Replacing an exponential by a rational function for an exponential well in three dimensions

(a) A particle in three dimensions has H = −∇² + V with V = −4/r − 40e^(−r) (ħ²/2m = 1). E₀ is its lowest energy. Enclose E₀ using only rational arithmetic for the lower bound.
(b) E₀ is its lowest energy with angular momentum ℓ = 1. The rest is as in (a).
(c) E₀ is its lowest energy with angular momentum ℓ = 3. The rest is as in (a).

Bounds are rounded outwards (lower ones down, upper ones up). Gaps and percentages come from the rounded numbers as printed.

(a) The ground state has no node, so work among radial states. Here ∇²ψ = ψ″ + 2ψ′/r, with weight r².

For real W(r), integrating ‖ψ′ + Wψ‖² by parts gives H = A†A + U, with A = d/dr + W and U = V + div W − W², where div W = W′ + 2W/r (it is enough to treat ψ that vanish near r = 0). As A†A ≥ 0, E₀ ≥ inf U, and a number lies under U if the difference can be written with no negative term. Cutting the series of e^r makes the well deeper, so V may be replaced by a rational function under it.

With V ≥ −4/r − 40/(1 + r) and W = (16r + 7)/(3(r + 1)),
  div W − W² = −2(128r³ + 64r² − 58r − 21)/(9r(r + 1)²)
  r(r + 1)²(U + 283/9) = 3r³ + 14r²/3 − 11r/3 + 2/3 = (r − 1/3)²(3r + 6) + 2r²/3 ≥ 0
so E₀ ≥ −283/9 > −31.45.

With V ≥ −4/r − 40/(1 + r + r²/2) and W = 4(11r + 3)/(3(r² + 2r + 2)),
  div W − W² = −4(451r³ + 132r² − 180r − 36)/(9r(r² + 2r + 2)²)
  (r² + 2r + 2)²(U + 119/4) = 119r⁴/4 + 115r³ − 526r²/9 − 38r/3 + 7 = (r − 2/5)²(119r²/4 + 694r/5 + 175/4) + 3677r²/900 + 47r/375 ≥ 0
so E₀ ≥ −119/4 = −29.75.

Upper bound. With the true V, ψ = e^(−ar) has ⟨H⟩ = a² − 4a − 40(2a/(2a + 1))³, least near a = 3.46. For a = 7/2, E₀ ≤ 49/4 − 14 − 40(7/8)³ = −1827/64 < −28.54.

So −29.75 ≤ E₀ ≤ −28.54, a gap of 10% of the kinetic energy (11.8). Numerically (uncertified) E₀ ≈ −28.871. On the same scale the lower bounds −31.45 and −29.75 miss it by 22% and 7.4%, and the upper by 2.8%.

(b) Writing ψ = rYf(r), with Y a spherical harmonic, makes f a radial function in 5 dimensions, with ∇²f = f″ + 4f′/r and weight r⁴.

For real W(r), integrating ‖f′ + Wf‖² by parts gives H = A†A + U, with A = d/dr + W and U = V + div W − W², where div W = W′ + 4W/r (it is enough to treat f that vanish near r = 0).

With V ≥ −4/r − 40/(1 + r) and W = 2(2r + 1)/(r + 1),
  div W − W² = −2(8r³ − 11r − 4)/(r(r + 1)²)
  r(r + 1)²(U + 165/8) = 37r³/8 − 11r²/4 − 43r/8 + 4 = (r − 1)²(37r/8 + 2) + (9/2)(r − 2/3)² ≥ 0
so E₀ ≥ −165/8 > −20.63.

With V ≥ −4/r − 40/(1 + r + r²/2) and W = 2(7r + 1)/(r² + 2r + 2),
  div W − W² = −2(77r³ − 30r² − 74r − 8)/(r(r² + 2r + 2)²)
  (r² + 2r + 2)²(U + 35/2) = 35r⁴/2 + 66r³ − 110r² + 8r + 26 = (r − 5/6)²(35r²/2 + 571r/6 + 875/24) + 289r/108 + 589/864 ≥ 0
so E₀ ≥ −35/2 = −17.5.

Upper bound. With the true V, f = e^(−ar) has ⟨H⟩ = a² − 2a − 40(2a/(2a + 1))⁵, least near a = 3.11. For a = 3, E₀ ≤ 9 − 6 − 40(6/7)⁵ < −15.50.

So −17.50 ≤ E₀ ≤ −15.50, a gap of 21% of the kinetic energy (9.74). Numerically (uncertified) E₀ ≈ −15.785. On the same scale the lower bounds −20.63 and −17.50 miss it by 50% and 18%, and the upper by 2.9%.

(c) Writing ψ = r³Yf(r), with Y a spherical harmonic, makes f a radial function in 9 dimensions, with ∇²f = f″ + 8f′/r and weight r⁸.

For real W(r), integrating ‖f′ + Wf‖² by parts gives H = A†A + U, with A = d/dr + W and U = V + div W − W², where div W = W′ + 8W/r (it is enough to treat f that vanish near r = 0).

With V ≥ −4/r − 40/(1 + r) and W = 2,
  div W − W² = −4(r − 4)/r
  r(r + 1)(U + 37/3) = 25r²/3 − 59r/3 + 12 = (25/3)(r − 6/5)² + r/3 ≥ 0
so E₀ ≥ −37/3 > −12.34.

With V ≥ −4/r − 40/(1 + r + r²/2) and W = 5/2,
  div W − W² = −5(5r − 16)/(4r)
  r(r² + 2r + 2)(U + 27/4) = r³/2 + 17r² − 47r + 32 = (r − 4/3)²(r/2 + 18) + r²/3 + r/9 ≥ 0
so E₀ ≥ −27/4 = −6.75.

With V ≥ −4/r − 40/(1 + r + r²/2 + r³/6) and W = 7/3,
  div W − W² = −7(7r − 24)/(9r)
  r(r³ + 3r² + 6r + 6)(U + 35/6) = 7r⁴/18 + 95r³/6 + 139r²/3 − 449r/3 + 88 = (r − 1)²(7r²/18 + 299r/18 + 283/6) + 32(r − 9/8)² + r/18 + 1/3 ≥ 0
so E₀ ≥ −35/6 > −5.84.

Upper bound. With the true V, f = e^(−ar) has ⟨H⟩ = a² − a − 40(2a/(2a + 1))⁹, least near a = 2.74. For a = 8/3, E₀ ≤ 64/9 − 8/3 − 40(16/19)⁹ < −4.07.

So −5.84 ≤ E₀ ≤ −4.07, a gap of 23% of the kinetic energy (7.63). Numerically (uncertified) E₀ ≈ −4.119. On the same scale the lower bounds −12.34, −6.75 and −5.84 miss it by 108%, 34% and 23%, and the upper by 0.64%.